Nucleation of superconductivity at a surface in a reversing magnetic field

The linearized Ginzburg–Landau operator H = −∂²/∂x² + (−i∂/∂y − A(x))² acts in the continuum half-plane, with ∂ψ/∂x = 0 at x = 0. The field B = A′ is 0 for 0 < x < 0.5, −1 for 0.5 < x < 1.5 and 1 for x > 1.5, and A(0) = 0. Enclose E, the bottom of the spectrum.

Bounds are rounded outwards (lower ones down, upper ones up), and the least values of G and the parabolas' minima are rounded down. Gaps come from the printed numbers.

Here A = 0, −x + 0.5 and x − 2.5 in turn. For ψ = e^(iky)f(x), the potential for f is (A − k)², with lowest level E(k).

From above, take f = 16 − x² on 0 < x < 4, and 0 elsewhere.
x | ∫f² | ∫f′² | ∫Af² | ∫A²f²
0 to 0.5 | 60803/480 | 1/6 | 0 | 0
0.5 to 1.5 | 53483/240 | 13/3 | −51107/480 | 116237/1680
1.5 to 4 | 18875/96 | 485/6 | −22375/384 | 185375/2688
The best k is ⟨A⟩ ≈ −0.3017, with energy 0.1563 + 0.2530 − 0.0910, so E ≤ 0.319.

At k = −0.3, for any continuous F, expanding ∫(f′ + Ff)² ≥ 0 bounds E(k) by the least of G = F′ − F² + (A + 0.3)².
x | F | G | least
0 to 0.25 | 0.12x | 0.21 − 0.0144x² | 0.209
0.25 to 0.5 | 0.12x | 0.21 − 0.0144x² | 0.206
0.5 to 0.75 | −0.06 + 0.24x | 0.8764 − 1.5712x + 0.9424x² | 0.228
0.75 to 1 | −0.06 + 0.24x | 0.8764 − 1.5712x + 0.9424x² | 0.221
1 to 1.25 | −0.02 + 0.2x | 0.8396 − 1.592x + 0.96x² | 0.207
1.25 to 1.5 | 0.13 + 0.08x | 0.7031 − 1.6208x + 0.9936x² | 0.229
1.5 to 1.75 | 0.13 + 0.08x | 4.9031 − 4.4208x + 0.9936x² | 0.209
1.75 to 2 | −0.22 + 0.28x | 5.0716 − 4.2768x + 0.9216x² | 0.204
2 to 2.25 | −0.46 + 0.4x | 5.0284 − 4.032x + 0.84x² | 0.208
2.25 to 2.5 | −0.55 + 0.44x | 4.9775 − 3.916x + 0.8064x² | 0.223
2.5 to 2.75 | −0.55 + 0.44x | 4.9775 − 3.916x + 0.8064x² | 0.227
2.75 to 3 | −0.33 + 0.36x | 5.0911 − 4.1624x + 0.8704x² | 0.226
above 3 | −2.25 + x | 0.7775 + 0.1x | 1.077
The boundary term has the right sign, as F(0) = 0 ≥ 0, so E(−0.3) ≥ 0.204, against an uncertified estimate of 0.286.

Outside −3.5 ≤ k ≤ 2.5, |A − k| ≥ 2.5 for 0 ≤ x ≤ 1.5. Any zero of A − k then has 2.5 magnetic lengths of uniform field on each side. Cut out with Neumann ends, that oscillator starts above 0.98|B|, and the potential is higher everywhere else, so E(k) ≥ 0.98. In between, E(k) − k² is a minimum of functions linear in k, so it's concave and lies above its chords. Fine step potentials bound E(k) at each node:
k | E(k) ≥ | parabola below E back to the last node (rounded) | its minimum
−3.5 | 9.361 | – | –
−0.7 | 0.419 | k² + 1.0064k + 0.6335 | 0.419 at −0.7
−0.3 | 0.286 | k² + 0.6675k + 0.3963 | 0.284 at −0.33
0 | 0.364 | k² + 0.5600k + 0.3640 | 0.285 at −0.28
1.1 | 0.992 | k² − 0.5291k + 0.3640 | 0.294 at 0.26
2.5 | 0.999 | k² − 3.5950k + 3.7365 | 0.505 at 1.80
The weakest stretch, −0.7 to −0.3, gives E ≥ 0.284.

Finite elements at k = −0.306 give E ≤ 0.286430. Adding nodes where the bound is weakest, with each E(k) bounded to five places:
nodes | weakest k | lower | gap/max abs(B) | seconds
2 | 0.20 | −4.4 | 4.7 | 0.5
4 | −0.46 | 0.14 | 0.15 | 0.8
7 | −0.28 | 0.28604 | 3.9e-4 | 1
9 | −0.31 | 0.286384 | 4.6e-5 | 1
With 9 nodes, the parabolas stay above the unrounded upper bound outside [−0.32, −0.3], so any minimizing k lies there.

At k = −0.306, ⟨x⟩ ≈ 1.12, ⟨(A − k)²⟩ ≈ 0.145 and E″ ≈ 1.7, and the regions hold 0.2695, 0.4355 and 0.2950 of the state (uncertified). The band dips at least 0.713 below the bulk Landau level 1.